Foreseeing from small pieces where a 2-RDM bound needs help: three C–H σ bonds and one lone pair of methyl nitrite with its C–H7 bond stretched to 1.25 Å

Methyl nitrite (CH₃NO₂, SMILES CON=O, with its heavy atoms numbered from the left), with its C–H7 bond stretched from 1.09 to 1.25 Å. Bond lengths in Å: C–H5 1.09; C–H6 1.08. We keep 8 electrons in 7 localized RHF/6-31G* orbitals, and freeze the other 24. Filled in the mean field: 1 = σ(C–H6), 2 = σ(C–H5), 3 = p(O2), 4 = σ(C–H7). Empty: 5 = σ*(C–H7), 6 = σ*(C–H5), 7 = σ*(C–H6).

H = Σ h_pq E_pq + ½ Σ (pq|rs)(E_pq E_rs − δ_qr E_ps), where E_pq = a_p†a_q + b_p†b_q, and a and b annihilate up and down electrons. Our bounds are for this finite model, defined by these rounded integrals, with h_pq = h_qp, (pq|rs) = (qp|rs) = (rs|pq) and all others zero. Repulsion integrals under 15 were replaced by their mean field. All energies are in millihartree.
h11 = −3559, h22 = −3552, h33 = −2966, h44 = −3363, h55 = −2719, h66 = −2662, h77 = −2652, h12 = −148, h13 = 2, h14 = −119, h15 = −23, h16 = −29, h17 = −427, h23 = −51, h24 = −141, h25 = −24, h26 = −425, h27 = −27, h34 = 54, h35 = 1, h36 = −2, h45 = −460, h46 = −21, h47 = −18, h56 = 41, h57 = 38, h67 = 33
(11|11) = 708, (11|22) = 409, (11|33) = 277, (11|44) = 393, (11|55) = 404, (11|66) = 413, (11|77) = 644, (22|22) = 706, (22|33) = 279, (22|44) = 394, (22|55) = 404, (22|66) = 640, (22|77) = 414, (33|33) = 714, (33|44) = 272, (33|55) = 279, (33|66) = 281, (33|77) = 275, (44|44) = 643, (44|55) = 600, (44|66) = 394, (44|77) = 395, (55|55) = 606, (55|66) = 404, (55|77) = 405, (66|66) = 632, (66|77) = 416, (77|77) = 639
(12|12) = 16, (14|14) = 16, (15|15) = 20, (16|16) = 20, (17|17) = 157, (24|24) = 16, (25|25) = 20, (26|26) = 156, (27|27) = 20, (45|45) = 159, (46|46) = 18, (47|47) = 18, (56|56) = 20, (57|57) = 20, (67|67) = 20
(11|12) = 18, (11|25) = −17, (11|26) = 96, (11|27) = 29, (11|45) = 102, (11|46) = −18, (11|47) = 28, (11|56) = −30, (22|12) = 19, (22|15) = −17, (22|16) = 29, (22|17) = 95, (22|24) = 16, (22|36) = 19, (22|45) = 101, (22|46) = 29, (22|47) = −19, (22|57) = −30, (33|17) = 39, (33|26) = 38, (33|35) = 42, (33|36) = −35, (33|45) = 43, (44|14) = 22, (44|15) = 28, (44|16) = −15, (44|17) = 87, (44|24) = 24, (44|25) = 29, (44|26) = 86, (44|27) = −16, (44|35) = −22, (44|67) = −26, (55|14) = 15, (55|15) = 21, (55|17) = 94, (55|24) = 16, (55|25) = 22, (55|26) = 94, (55|35) = −22, (55|67) = −21, (66|16) = 21, (66|17) = 98, (66|36) = 20, (66|45) = 103, (66|46) = 21, (66|57) = −22, (77|26) = 99, (77|27) = 21, (77|45) = 105, (77|47) = 20, (77|56) = −22
(12|16) = 15, (12|27) = 15, (14|15) = 16, (15|57) = 17, (16|67) = 17, (17|26) = 41, (17|45) = 42, (24|25) = 16, (25|56) = 17, (26|45) = 42, (27|67) = 17, (46|56) = 17, (47|57) = 17

We want to raise a lower bound on the energy E of the lowest singlet. In a large molecule, trying every condition would be too slow. Can small pieces of it, as in the method of increments, tell us which to add? The variational 2-RDM (two-electron reduced density matrix) lower bound, or bootstrap, is a semidefinite program. Its unknowns are the one- and two-body moments (expectation values), and it minimizes ⟨H⟩ under conditions that the true state meets. The moments that it finds, the minimizer, need not be those of any state. They can be taken real, and averaged over spin rotations. We start with the sum rules ⟨N⟩ = 8, ⟨E_pq N⟩ = 8⟨E_pq⟩ and ⟨S²⟩ = 0, and with ⟨O†O⟩ ≥ 0 for every O that removes two electrons (the P condition), adds two (Q) or moves one (G). At each step we try several further conditions, and keep the cheapest that gains at least two thirds as much as the best.

For orbital 1, say, α1 = a1†a1, β1 = b1†b1, α1′ = 1 − α1, n1 = E11, and m1 = 2 − n1. A configuration lists the number of electrons in each orbital. The upper bound comes from a truncated configuration-interaction (CI) trial state, here multireference CISD (up to two electrons moved from 2222000 or 2220200), at −16163.418. Its main configurations, with their weights rounded down, are 2222000 96.8%, 2220200 1.2%, 2022020 0.74%, 0222002 0.71%, 2121110 0.11%, 1221101 0.11%. We build several such states with the help of full CI, which is affordable here, and pick one with a small error. Full CI also guides the search, by showing how much is left to gain. Numbers are computed in floating point unless they are called proved. Proved bounds are rounded outwards. Unproved energies and gains can be off by 1 in their last digit, as we round them so that they add up. Working uses the printed numbers, an expectation value given without working uses the unrounded moments, and a 0 may be a small number rounded.

We group each empty orbital with the filled one with which it has the largest exchange integral (pq|pq), which gives {1,7}, {2,6}, {3} and {4,5}. A piece is a few of these groups, with the other orbitals frozen at their mean-field occupations. P, Q and G are exact for two electrons or two holes, so the error starts with pairs of groups. We compare them with the lowest singlet of each such piece that has two to four empty orbitals.
piece | filled orbitals | largest integral that excites both | gap
{1,2,6,7} | σ(C–H6) and σ(C–H5) | (17|26) = 41 | 0.584
{1,4,5,7} | σ(C–H6) and σ(C–H7) | (17|45) = 42 | 0.668
{2,4,5,6} | σ(C–H5) and σ(C–H7) | (26|45) = 42 | 0.666
If these errors simply added, the whole bound's would be 1.918.

Step 1. P, Q and G give −16167.289, which leaves a gap of 3.871. We show a few of the moments, rounded, in units of 10⁻⁴. We mostly pick ones that differ a lot from the trial state's, or that a test below depends on.
moment | meaning | trial state | minimizer
m1m4 | holes in σ(C–H6) times holes in σ(C–H7) | 18 | 121
m1n7 | holes in σ(C–H6) times electrons in σ*(C–H6) | 314 | 376
m2m4 | holes in σ(C–H5) times holes in σ(C–H7) | 18 | 122
n5n6 | electrons in σ*(C–H7) times electrons in σ*(C–H5) | 17 | 120
E41² | a pair from σ(C–H6) to σ(C–H7) | 30 | 84
E62² | a pair from σ(C–H5) to σ*(C–H5) | −1720 | −1858
E71² | a pair from σ(C–H6) to σ*(C–H6) | −1689 | −1824
Against the trial state, the minimizer changes the terms of H that move no electrons by +6.61. Among the others, it saves most on moving a pair from σ(C–H5) to σ*(C–H5) (−2.15), then a pair from σ(C–H6) to σ*(C–H6) (−2.12), then a pair from σ(C–H7) to σ*(C–H7) (−1.31).
With K = n5 + n6 + n7 electrons excited, ⟨K(K − 1)⟩/⟨K⟩ would be 1 for double excitations alone. It is 1.03 in the trial state and 1.88 in the minimizer, whose excitations come in larger bunches.

To find the numbered tests, we scan thousands of simple inequalities at the minimizer, and pick a few that it breaks, favouring short ones with a large estimated gain.

Erdahl's T1 condition is ⟨O†O + OO†⟩ ≥ 0 for any sum O of products of three annihilators. The three-body terms cancel.
(1) This tests the amplitude for moving a pair from σ(C–H6) to σ(C–H7) with the T1 operators u = a1b1a7, v = a2b2a7 and w = a4b4a7, writing (u,v) for ⟨u†v + vu†⟩.
(u,u) = ⟨α1β1α7 + α1′β1′α7′⟩ = ⟨α7 + α1′β1′ − α1′α7 − β1′α7⟩ = 100 + 91 − 98 − 90 = 3
(v,v) = ⟨α2β2α7 + α2′β2′α7′⟩ = ⟨α7 + α2′β2′ − α2′α7 − β2′α7⟩ = 100 + 94 − 29 − 24 = 141
(w,w) = ⟨α4β4α7 + α4′β4′α7′⟩ = ⟨α7 + α4′β4′ − α4′α7 − β4′α7⟩ = 100 + 145 − 33 − 28 = 184
(u,v) = ⟨a2†b2†b1a1⟩ = 35
(u,w) = ⟨a4†b4†b1a1⟩ = 42
(v,w) = ⟨a4†b4†b2a2⟩ = 43
For O = 7u − v − w, (O,O) = 49(3) + 141 + 184 − 14(35) − 14(42) + 2(43) = −520, which is impossible. The trial state gives 103.

T2 is like T1, but for products of a creator followed by two annihilators.
(2) This tests the amplitude for moving a pair from σ(C–H6) to σ(C–H7) with the T2 operators u = a4†a1a7, v = b1†b4a7 and w = a4†a1a2.
(u,u) = ⟨α1α4′α7 + α1′α4α7′⟩ = ⟨α1′ − α1′α4′ − α1′α7 + α4′α7⟩ = 100 − 32 − 98 + 33 = 3
(v,v) = ⟨β1′β4α7 + β1β4′α7′⟩ = ⟨β4′ − β1′β4′ + β1′α7 − β4′α7⟩ = 156 − 32 + 90 − 28 = 186
(w,w) = ⟨α1α2α4′ + α1′α2′α4⟩ = ⟨α4′ + α1′α2′ − α1′α4′ − α2′α4′⟩ = 156 + 27 − 32 − 32 = 119
(u,v) = ⟨a4†b4†b1a1⟩ = 42
(u,w) = ⟨−a7†a2α1′ + a7†a2α4′⟩ = −2 + (−28) = −30
(v,w) = 0
For O = 5u − v + w, (O,O) = 25(3) + 186 + 119 − 10(42) + 10(−30) − 2(0) = −340, which is impossible. The trial state gives 244.

Braces limit O to some orbitals. Doublet or quartet limits O to that spin. We can ask that a few orbitals have a positive reduced density matrix, with only the electron numbers and spins that the other orbitals can complete. Its higher moments are new unknowns, shared with any other condition on those orbitals.
A condition's cost is its number of Lagrange multipliers: one for an equation or inequality, and r(r + 1)/2 for each spin block with r rows, which makes 3724 for P, Q and G. Its gain is the rise in the bound when we add it and solve again. Its gain in its piece is defined in the same way, for the piece made of its own orbitals, with the conditions kept so far that lie there.
condition | cost | gain in its piece | gain
T1 on {1,2,6,7} | 220 | 0.559 | 0.566
T1 on {1,4,5,7} | 220 | 0.629 | 0.612
quartet T2 on {2,4,5,6} | 300 | 0.629 | 0.661
density matrix of {1,2,6,7} | 902 | 0.584 | 1.337
density matrix of {1,4,5,7} | 902 | 0.668 | 1.266
density matrix of {2,4,5,6} | 902 | 0.666 | 1.262
We keep the density matrix of {1,2,6,7}, and the gap falls to 2.534.

Step 2.
moment | meaning | trial state | minimizer
m1m4 | holes in σ(C–H6) times holes in σ(C–H7) | 18 | 81
m2m4 | holes in σ(C–H5) times holes in σ(C–H7) | 18 | 76
m4n5 | holes in σ(C–H7) times electrons in σ*(C–H7) | 542 | 579
n5n7 | electrons in σ*(C–H7) times electrons in σ*(C–H6) | 17 | 79
E62² | a pair from σ(C–H5) to σ*(C–H5) | −1720 | −1808
⟨K(K − 1)⟩/⟨K⟩ is 1.44, against 1.03 in the trial state.

The negative eigenvalues of the whole T1 matrix, over spin orbitals, add up to −576 in those units, with most weight on products of the orbitals 157 (7%), 246 (7%), 145 (7%) and 245 (7%). Those of T2 add up to −2517, led by 5†26 (4%), 5†17 (4%), 4†17 (4%) and 1†45 (3%).

(3) This tests the amplitude for moving a pair from σ(C–H5) to σ(C–H7) with the T1 operators u = a4b4a5, v = a1b1a5 and w = a2b2a5.
(u,u) = ⟨α4β4α5 + α4′β4′α5′⟩ = ⟨α5 + α4′β4′ − α4′α5 − β4′α5⟩ = 152 + 140 − 149 − 140 = 3
(v,v) = ⟨α1β1α5 + α1′β1′α5′⟩ = ⟨α5 + α1′β1′ − α1′α5 − β1′α5⟩ = 152 + 86 − 22 − 20 = 196
(w,w) = ⟨α2β2α5 + α2′β2′α5′⟩ = ⟨α5 + α2′β2′ − α2′α5 − β2′α5⟩ = 152 + 89 − 21 − 19 = 201
(u,v) = ⟨a4†b4†b1a1⟩ = 42
(u,w) = ⟨a4†b4†b2a2⟩ = 43
(v,w) = ⟨a2†b2†b1a1⟩ = 20
For O = 8u − v − w, (O,O) = 64(3) + 196 + 201 − 16(42) − 16(43) + 2(20) = −731, which is impossible. The trial state gives 103.

(4) This tests the amplitude for moving a pair from σ(C–H5) to σ(C–H7) with the T2 operators u = b2†a4a5 and v = b4†a2a5.
(u,u) = ⟨β2′α4α5 + β2α4′α5′⟩ = ⟨α4′ − β2′α4′ + β2′α5 − α4′α5⟩ = 151 − 18 + 19 − 149 = 3
(v,v) = ⟨α2β4′α5 + α2′β4α5′⟩ = ⟨α2′ − α2′β4′ − α2′α5 + β4′α5⟩ = 100 − 18 − 21 + 140 = 201
(u,v) = ⟨−a4†b4†b2a2⟩ = −43
For O = 6u + v, (O,O) = 36(3) + 201 + 12(−43) = −207, which is impossible. The trial state gives 87.

T2′ extends T2 by letting each of its two squares add its own single annihilators, on any of the same orbitals, to O.
condition | cost | gain in its piece | gain
T1 on {2,4,5,6} | 220 | 0.629 | 0.370
quartet T2 on {1,2,6,7} | 300 | 0.000 | 0.000
quartet T2 on {1,4,5,7} | 300 | 0.629 | 0.389
T1 on {1,2,3,6,7} | 875 | 0.000 | 0.000
density matrix of {1,4,5,7} | 902 | 0.668 | 0.590
quartet T2 on {1,2,3,6,7} | 1275 | 0.000 | 0.000
T2′ on {1,4,5,7} | 2928 | 0.667 | 0.431
T2′ on {2,4,5,6} | 2928 | 0.666 | 0.439
We keep the density matrix of {1,4,5,7}, and the gap falls to 1.944.

Step 3.
moment | meaning | trial state | minimizer
m2m4 | holes in σ(C–H5) times holes in σ(C–H7) | 18 | 84
n5n6 | electrons in σ*(C–H7) times electrons in σ*(C–H5) | 17 | 82
E42² | a pair from σ(C–H5) to σ(C–H7) | 31 | 90
E62² | a pair from σ(C–H5) to σ*(C–H5) | −1720 | −1794
E71² | a pair from σ(C–H6) to σ*(C–H6) | −1689 | −1761
⟨K(K − 1)⟩/⟨K⟩ is 1.29, against 1.03 in the trial state.

(5) This tests the amplitude for moving a pair from σ(C–H5) to σ(C–H7) with the T2 operators u = b2†a4a5, v = b5†a4a5 and w = b4†a2a5.
(u,u) = ⟨β2′α4α5 + β2α4′α5′⟩ = ⟨α4′ − β2′α4′ + β2′α5 − α4′α5⟩ = 150 − 21 + 21 − 148 = 2
(v,v) = ⟨α4α5β5′ + α4′α5′β5⟩ = ⟨α5 − α4′α5 + α4′β5 − α5β5⟩ = 151 − 148 + 138 − 140 = 1
(w,w) = ⟨α2β4′α5 + α2′β4α5′⟩ = ⟨α2′ − α2′β4′ − α2′α5 + β4′α5⟩ = 99 − 21 − 22 + 138 = 194
(u,v) = ⟨b5†b2α4′ − b5†b2α5⟩ = 3 − 0 = 3
(u,w) = ⟨−a4†b4†b2a2⟩ = −45
(v,w) = ⟨−a2†b5†b4a4⟩ = 0
For O = 6u − 2v + w, (O,O) = 36(2) + 4(1) + 194 − 24(3) + 12(−45) − 4(0) = −342, which is impossible. The trial state gives 90.

From here on, if no candidate gains much, we also try T2′ on one or two pieces of three groups, which we pick by an estimate on the whole molecule.
condition | cost | gain in its piece | gain
T1 on {2,4,5,6} | 220 | 0.629 | 0.404
quartet T2 on {1,4,5,7} | 300 | 0.000 | 0.000
T1 on {1,3,4,5,7} | 875 | 0.000 | 0.000
T2′ on {2,4,5,6} | 2928 | 0.666 | 0.496
quartet T2 on {1,2,4,5,6,7} | 4095 | 0.871 | 0.866
The last addition has cut the gain of quartet T2 on {1,4,5,7} from 0.389 to 0.000. We keep quartet T2 on {1,2,4,5,6,7}, and the gap falls to 1.078.

Step 4.
moment | meaning | trial state | minimizer
m2m4 | holes in σ(C–H5) times holes in σ(C–H7) | 18 | 39
m2n5 | holes in σ(C–H5) times electrons in σ*(C–H7) | 22 | 42
n5n6 | electrons in σ*(C–H7) times electrons in σ*(C–H5) | 17 | 37
E62² | a pair from σ(C–H5) to σ*(C–H5) | −1720 | −1778
E71² | a pair from σ(C–H6) to σ*(C–H6) | −1689 | −1745
Against the trial state, the minimizer changes the terms of H that move no electrons by +2.69. Among the others, it saves most on moving a pair from σ(C–H5) to σ*(C–H5) (−0.91), then a pair from σ(C–H6) to σ*(C–H6) (−0.88), then two electrons from σ(C–H5) and σ(C–H7) to σ*(C–H7) and σ*(C–H5) (−0.38).

The negative eigenvalues of T1 add up to −12, led by 455 (17%), 266 (16%), 177 (12%) and 445 (10%). Those of T2 add up to −85, led by 5†45 (9%), 4†45 (8%), 6†26 (7%) and 2†26 (6%).

condition | cost | gain in its piece | gain
T1 on {2,4,5,6} | 220 | 0.629 | 0.000
quartet T2 on {1,4,5,7} | 300 | 0.000 | 0.000
T1 on {1,2,3,6,7} | 875 | 0.000 | 0.000
T1 on {1,2,4,5,6,7} | 2695 | 0.074 | 0.079
T2′ on {1,2,6,7} | 2928 | 0.000 | 0.000
T2′ on {2,4,5,6} | 2928 | 0.666 | 0.000
T2′ on {2,3,4,5,6} | 10455 | 0.668 | 0.003
T2′ on {1,2,4,5,6,7} | 30201 | 0.517 | 0.554
We keep T2′ on {1,2,4,5,6,7}, and the gap falls to 0.524.

At two of the four steps, a condition with the largest gain in its piece also gained most in the whole. These four additions cost 36100. Leaving out each addition in turn would lose 0.000, 0.000, 0.000 and 0.554. So quartet T2 on {1,2,4,5,6,7}, for one, could now be dropped. For comparison, P, Q and G would leave 1.182 with all of T1 at a cost of 6958, or 0.491 with all of T2′ at a cost of 74781.

For the conditions that we kept, the Lagrange multipliers write H as a constant plus terms with nonnegative expectation values (a sum-of-squares certificate, too long to print). Rounding them and the trial state, checking in exact arithmetic and rounding the result outwards proves −16163.942 ≤ E ≤ −16163.417.
Evaluating the certificate in the trial state shows where the remaining gap is, rounded so as to add up: 0.012 in P, 0.014 in Q, 0.118 in G and 0.380 in T2′ on {1,2,4,5,6,7}. The other conditions have under 0.001 each. Full CI gives −16163.862, so 0.444 of the gap is the trial state's own error.